Closed-form bounds for a C₂₄H₁₆ hydrocarbon with five hexagons in the Hubbard model

The molecule is C₂₄H₁₆, with the SMILES C=C1C2=CC=CC=C2C2=CC=C(C3=CC=CC=C3)C3=C2C1=CC=C3. Its 24 carbons, numbered in that order, have one π orbital each, and the 28 bonds are 1–2–…–18, 19–20–21–22–23–24, 2–21, 3–8, 9–20, 12–19, 13–18 and 19–24. The Hamiltonian is H = −t Σ hᵢⱼ + U Σ nᵢ↑nᵢ↓, where hᵢⱼ = Σσ (c†ᵢσ cⱼσ + h.c.) hops along a bond. Here t = 1 and U = 6, so energies are in units of t.

We bracket E₀, the lowest energy of this finite lattice model with 24 π electrons, from the bond graph and its spectrum. Working figures are rounded, while bounds come from interval arithmetic.

Bounds are rounded outwards (lower ones down, upper ones up), and working figures to the nearest. Gaps and percentages come from the printed bounds, and a percentage after “at least” is rounded down.

The graph is bipartite, with the 12 atoms 1, 3, 5, 7, 9, 11, 13, 15, 17, 19, 21 and 23 on one sublattice and 12 on the other, so by Lieb's theorem the ground state has spin 0. Its adjacency matrix A has no zero eigenvalues, and the eigenvalues are ±x, where y = x² solves y¹² − 28y¹¹ + 337y¹⁰ − … + 144 = 0. So x = 2.57686, 2.24025, 2, 1.81081, 1.54053, 1.41421, 1 (four times), 0.75247 and 0.35012. Dropping the repulsion gives E₀ ≥ −2Σx ≥ −33.371.

Langer and Mattis's bound splits H − 36 by spin, into two copies of Tσ + 1.5Σsᵢ(nᵢσ − ½), where Tσ is one spin's hopping and sᵢ = 2nᵢ,−σ − 1 = ±1 is conserved. With s the diagonal matrix of those signs, each is at least −½tr√(A² + 2.25 − 1.5(As + sA)). Changing sign on one sublattice reverses only the last term, so by concavity it can be dropped:
E₀ ≥ 36 − tr√(A² + 2.25) ≈ 36 − 2(2.98165 + 2.69606 + 2.50000 + 2.35139 + 2.15017 + 2.06155 + 4×1.80278 + 1.67816 + 1.54032) = −14.34084, and the certified bound is E₀ ≥ −14.341.

Counting closed walks avoids the eigenvalues. From tr A² = 56, Jensen's inequality gives E₀ ≥ 36 − 24√(7/3 + 2.25) ≥ −15.381. The graph has 28 bonds, 41 two-bond paths, 62 three-bond paths, nine three-armed stars and five 6-cycles, so tr A⁴ = 2×28 + 4×41 = 220 and tr A⁶ = 2×28 + 12×41 + 6×62 + 12×9 + 12×5 = 1088. The Gauss rule with these moments of y = x² has nodes at the roots of 134y² − 862y + 783, 1.09461 and 5.33822, with weights 16.99434 and 7.00566. It can only overestimate √(y + 2.25), whose fourth derivative is negative, so E₀ ≥ −14.379, which recovers 96% of the 1.040 that Jensen lost.

For upper bounds, let the two spins fill the negative levels of −A with opposite staggered potentials ±Δ. At Δ = 2.6, with ω = √(x² + Δ²), each eigenvalue ±x contributes −x²/ω to the hopping energy and Δ/ω to the total staggered moment.

x | eigenvalues | ω | x²/ω | Δ/ω
2.57686 | 2 | 3.6606 | 1.8140 | 0.7103
2.24025 | 2 | 3.4320 | 1.4623 | 0.7576
2.00000 | 2 | 3.2802 | 1.2194 | 0.7926
1.81081 | 2 | 3.1684 | 1.0349 | 0.8206
1.54053 | 2 | 3.0221 | 0.7853 | 0.8603
1.41421 | 2 | 2.9597 | 0.6757 | 0.8785
1.00000 | 8 | 2.7857 | 0.3590 | 0.9333
0.75247 | 2 | 2.7067 | 0.2092 | 0.9606
0.35012 | 2 | 2.6235 | 0.0467 | 0.9910

The hopping energy is −17.3670, and the moment per atom is m = 0.87539. Each atom's double occupancy is (1 − mᵢ²)/4, and uneven moments only lower the total, so this spin-density wave's repulsion is at most 36(1 − m²) ≈ 8.4129, and E₀ ≤ −8.954. A self-consistent unrestricted determinant reaches −8.978, with |n↑ − n↓| = 0.95 (1), 0.89 (4, 5, 6, 7, 10, 11, 14, 15, 16, 17, 18, 22, 23, 24), 0.85 (12, 20) and 0.84 (2, 3, 8, 9, 13, 19, 21) on the atoms in brackets.

A product of singlets puts the six-electron ground state on the hexagons {3, 4, 5, 6, 7, 8}, {9, 10, 11, 12, 19, 20} and {13, 14, 15, 16, 17, 18} (at most −2.6485 each) and the two-electron one on 1–2, 21–22 and 23–24 (3 − √13 = −0.6056 each). The other seven bonds average to zero, so E₀ ≤ −9.762.

With the product of singlets, −14.341 ≤ E₀ ≤ −9.762, a gap of 47% of that state's binding energy from separate atoms. A matrix-product state of bond dimension 200 reaches −11.402, so at least 35% of that gap is on the upper side. The ground state is also a trial state at any other U′, with energy E₀ + (U′ − 6)D, where D = Σ⟨nᵢ↑nᵢ↓⟩. Langer and Mattis's bound is −22.218 at U′ = 2.5 and −7.702 at U′ = 13.5, so (−7.702 + 11.402)/7.5 ≤ D ≤ (−11.402 + 22.218)/3.5. The mean double occupancy D/24 therefore lies between 0.020 and 0.129.